Frustrated array of π junctions at offset charge 1/2 on the breathing pyrochlore lattice: moment bootstrap

On the infinite breathing pyrochlore lattice (up and down tetrahedra share corners), each site has a phase θ and an integer charge n = −i∂/∂θ. A site has 3 up bonds and 3 down bonds. With ν = n − 1/2 and θ_ij = θ_i − θ_j,
H = ½ Σ ν_i² + (1/3) Σ_up cos θ_ij + (2/3) Σ_down cos θ_ij.
Bound the ground-state energy per site, e.

Bounds and proved ranges are rounded outwards (lower ends down, upper ends up). Gaps come from the rounded bounds.

A first lower bound is an uncertainty relation. Let C + iS = −(1/3) Σ_up exp i(θ − θ_j) − (2/3) Σ_down exp i(θ − θ_j) around a site, so that C² + S² ≤ 9. For A = ν − i(1/3)S, A†A ≥ 0 reads ν² ≥ (1/3)C − (1/9)S². A site's energy is at least ½ν² − ½C ≥ (1/18)C² − (1/3)C − 1/2, so e ≥ −1. Using instead ν² ≥ 1/4 and C ≤ 3 gives −11/8.

Trial states give the upper bounds −0.067 from a mean-field product with ⟨n⟩ = 0.50 and |⟨exp iθ⟩| = 0.71; −0.114 from a product of clusters of 4 sites.

The bootstrap works with the moments of a large periodic lattice's ground state, which stays a ground state when averaged over the space group, complex conjugation, the global phase and (θ, ν) → (−θ, −ν). Let 1 be a neighbour of site 0 across an up bond and 2 be a neighbour across a down bond, with a prime for another such neighbour, and average over the choices. Products are Weyl-ordered. Then
e = ½⟨ν²⟩ + ½⟨cos(θ₀ − θ₁)⟩ + ⟨cos(θ₀ − θ₂)⟩.
Minimizing this under constraints that the ground state obeys gives a lower bound. For any operators O, the matrix ⟨O†O′⟩ is positive (positivity), and ⟨[H, O]⟩ = 0 (stationarity). As no O can lower the energy, the matrix G(O, O′) = ½⟨O†[H, O′] + O′†[H, O]⟩ is positive too (stability). For example,
⟨[H, ν₀ exp i(θ₀ − θ₁)]⟩ = 1/6 + (1/3)⟨cos(θ₁ − θ₁′)⟩ + ⟨cos(θ₁ − θ₂)⟩ − ⟨ν₀ν₁ cos(θ₀ − θ₁)⟩ + ⟨ν₀² cos(θ₀ − θ₁)⟩ − (1/6)⟨cos(2θ₀ − 2θ₁)⟩ − (1/3)⟨cos(2θ₀ − θ₁ − θ₁′)⟩ − ⟨cos(2θ₀ − θ₁ − θ₂)⟩ = 0
⟨[H, ν₀ exp i(θ₀ − θ₂)]⟩ = 1/3 + ½⟨cos(θ₁ − θ₂)⟩ + (2/3)⟨cos(θ₂ − θ₂′)⟩ − ⟨ν₀ν₂ cos(θ₀ − θ₂)⟩ + ⟨ν₀² cos(θ₀ − θ₂)⟩ − (1/3)⟨cos(2θ₀ − 2θ₂)⟩ − ½⟨cos(2θ₀ − θ₁ − θ₂)⟩ − (2/3)⟨cos(2θ₀ − θ₂ − θ₂′)⟩ = 0
G(ν, ν) = −½⟨cos(θ₀ − θ₁)⟩ − ⟨cos(θ₀ − θ₂)⟩
G(exp(iθ), exp(iθ)) = 1/2
G(ν exp(iθ), ν exp(iθ)) = 1/8 + (3/2)⟨ν²⟩ − ½⟨cos(θ₀ − θ₁)⟩ − ⟨cos(θ₀ − θ₂)⟩
G(exp(iθ), ν exp(iθ)) = 1/4 + ⟨ν²⟩

The first rung is positivity for the operators 1, ν₀, and ν_j and exp ±iθ_0j for the 6 neighbours j of site 0. Later rungs add stationarity and stability, which grow with the moments in use, and these groups of operators (not counting any that the first rung has):
phases (25 operators): exp iθ within two steps
far (66 operators): ν and exp iθ_ij on bonds with an end within one step
two-step (66 operators): exp iθ_ik for two-step paths ijk that contain site 0
doubles (12 operators): exp 2iθ_ij on bonds at site 0
kicks (38 operators): exp iθ_i times 1, ν_i, ν_j or exp iθ_ij on the same bonds
currents (24 operators): ν_i exp ±iθ_ij there
integers: ⟨O†N(N − 1)O′⟩ is positive for phase factors O, as N = n₀ or n₀ + n_j is a whole number
Each dual certificate is checked in interval arithmetic. Its residual is controlled by a priori bounds from ⟨ν²⟩ ≤ 3.3, which holds because e is at most the energy of n = 0.

Each row keeps the earlier constraints. Where there was a choice, the first column shows the gap that each candidate would leave, and the best was taken. Gaps to −0.114 are relative to the best trial state's gain over the state n = 0, which is 1/8 + 0.114 = 0.239.
gap if added | added | moments | largest matrix | e ≥ | gap | seconds (other candidates excluded)
– | first rung | 15 | 20 | −0.290 | 74% | 0.02
phases 74%, far 72%, two-step 61%, doubles 74%, kicks 49%, currents 50%, integers 69%, stationarity 74%, stability 74% | kicks | 53 | 38 | −0.231 | 49% | 0.04
phases 49%, far 49%, two-step 49%, doubles 49%, currents 49%, integers 44%, stationarity 49%, stability 49% | integers | 139 | 38 | −0.218 | 44% | 0.07
phases 44%, far 44%, two-step 44%, doubles 44%, currents 42%, stationarity 42%, stability 44% | stationarity | 139 | 38 | −0.214 | 42% | 0.07
phases 41%, far 42%, two-step 42%, doubles 42%, currents 41%, stability 39% | stability | 306 | 38 | −0.207 | 39% | 0.2
phases 39%, far 38%, two-step 38%, doubles 39%, currents 36% | currents | 306 | 44 | −0.200 | 36% | 0.4
phases 36%, far 33%, two-step 33%, doubles 35% | two-step | 1047 | 110 | −0.194 | 33% | 3
phases 33%, far 33%, doubles 33% | doubles | 1145 | 122 | −0.192 | 33% | 4
phases 33%, far 32% | far | 1648 | 176 | −0.191 | 32% | 10
– | phases | 1734 | 176 | −0.191 | 32% | 12
The last rung has 139 stationarity equations. Its gap is 43% without integers, 38% without stability, 38% without currents, 35% without kicks, 33% without stationarity, 33% without doubles, 33% without two-step, 33% without far and still 32% without phases.

Some optimal moments of the first and last rungs follow. They are uncertified, and quantities at an optimum use their unrounded values. Extremizing a moment on the last rung, with the energy held below the best trial state's, proves a range for it. A dash marks a first-rung moment that isn't in e, or a range that wasn't calculated.
moment | first rung | last rung | proved range
⟨ν²⟩ | 0.16 | 0.30 | 0.27 to 0.49
⟨cos(θ₀ − θ₁)⟩ | −0.25 | −0.22 | −0.24 to −0.05
⟨cos(θ₀ − θ₂)⟩ | −0.246 | −0.232 | −0.244 to −0.150
⟨ν₀ν₁⟩ | – | −0.038 | –
⟨cos(2θ₀ − 2θ₁)⟩ | – | 0.122 | –
At the last optimum, G(exp(iθ), ν exp(iθ))² ≤ G(exp(iθ), exp(iθ)) G(ν exp(iθ), ν exp(iθ)) reads 0.549² ≤ 0.500 × 0.914. In all, −0.191 ≤ e ≤ −0.114.

With kicks, integers, stationarity, stability and currents added, at other Josephson couplings:
factor | e ≥ | trial state's e | ⟨ν²⟩
1/4 | 0.058 | 0.078 | 0.252 to 0.302
1/2 | −0.021 | 0.021 | 0.25 to 0.37
2 | −0.58 | −0.43 | 0.28 to 0.70
4 | −1.38 | −1.17 | 0.41 to 0.97